Sums of squares for a spin-½ chain with XIX, XZ and Z terms

Each site n ∈ ℤ has a spin ½, with Pauli matrices Xₙ, Yₙ, Zₙ, and

H = Σₙ [−XₙXₙ₊₂ − 0.5 XₙZₙ₊₁ − 0.75 Zₙ].

Bound the ground-state energy per site, e, by writing H as a constant plus squares.

Bounds are rounded outwards (lower ones down, upper ones up), but values after ≈ are rounded to the nearest. Gaps come from the printed numbers.

Term by term, e ≥ −2.25. Anticommuting terms do better, with a term shared among its translates where that helps: (−X₁X₃ − 0.75Z₁)² = 1.5625 and (−0.25X₁Z₂ − 0.25X₂Z₃)² = 0.125, so e ≥ −1.25 − √0.125 ≥ −1.604.

A square A†A has a nonnegative mean, and a Pauli string's lies in [−1, 1]. Write ≃ for equality once summed over translates.
A = 7 − 2X₂ − 3Z₂ − 2X₁Z₂ − 4X₂X₄ has A†A = 82 + 12X₁ − 28X₂ − 42Z₂ + 16X₄ − 28X₁Z₂ − 56X₂X₄ ≃ 82 − 42Z₁ − 28X₁Z₂ − 56X₁X₃.
The summand of H is then ≃ (1/56) A†A − 41/28, so e ≥ −41/28 ≈ −1.4643.

A better choice:
B = 3Y₃ + 9iX₁X₂ − 4Y₁X₂ − 10iX₂X₃ + 3X₂Y₃ has B†B = 215 − 72Z₁ + 18X₂ − 60Z₃ − 60X₂Z₃ − 180X₁X₃ − 24Y₁Y₃ − 24Y₁X₂Y₃ ≃ 215 + 18X₁ − 132Z₁ − 60X₁Z₂ − 180X₁X₃ − 24Y₁Y₃ − 24Y₁X₂Y₃.
C = 10 − 2iY₁ − 3X₃ − 4Z₃ − 4X₂Z₃ + 3iY₁X₃ − 5X₃X₅ has C†C = 179 + 32X₂ − 72X₃ − 80Z₃ + 30X₅ − 80X₂Z₃ + 24Y₁Y₃ − 100X₃X₅ + 24Y₁X₂Y₃ ≃ 179 − 10X₁ − 80Z₁ − 80X₁Z₂ − 100X₁X₃ + 24Y₁Y₃ + 24Y₁X₂Y₃.
The summand of H is then ≃ (3/848) B†B + (3/848) C†C − 591/424 − (3/106) X₁ − (1/212) X₁Z₂ − (1/106) X₁X₃, so e ≥ −591/424 − 3/106 − 1/212 − 1/106 = −609/424 ≈ −1.4363.

Matrix-product states of bond dimension χ give e ≤ −1.358 (χ = 2) and −1.3666 (χ = 4 to 32). From its unrounded means, the best has ⟨B†B⟩ = 5.36 and ⟨C†C⟩ = 11.22. With their weights these contribute 0.0190 + 0.0397 = 0.0587 to its excess of about 0.0697 over −609/424, and the leftover strings the rest. The best product state found has −1.3418, which puts the correlation energy at about 0.0248. Gaps to −1.3666 below are fractions of that.

A semidefinite program finds the best squares built from all strings, of limited length, in a window of sites, with leftover terms of H bounded by their size:

most factors | most sites spanned | window | strings | e ≥ | gap | time
1 | 1 | 4 | 13 | −1.632 | 11× | 0.02 s
1 | 1 | 12 | 37 | −1.615 | 10× | 0.03 s
2 | 2 | 4 | 40 | −1.432 | 264% | 0.04 s
2 | 2 | 10 | 112 | −1.383 | 66% | 0.4 s
2 | 3 | 6 | 100 | −1.382 | 62% | 0.3 s
3 | 3 | 4 | 112 | −1.432 | 264% | 0.2 s
3 | 3 | 6 | 208 | −1.382 | 62% | 2 s
2 | 3 | 10 | 184 | −1.3686 | 8.1% | 3 s

So −1.3686 ≤ e ≤ −1.3666. The lower bound comes from the row (2, 3, 10), by a separate certificate that is not printed.

uncertified mean | best row's optimum | trial state
XₙXₙ₊₂ | 0.703 | 0.702
XₙZₙ₊₁ | 0.494 | 0.494
Zₙ | 0.558 | 0.557
Xₙ | 0.777 | 0.796
YₙYₙ₊₂ | −0.127 | −0.118
YₙXₙ₊₁Yₙ₊₂ | −0.122 | −0.113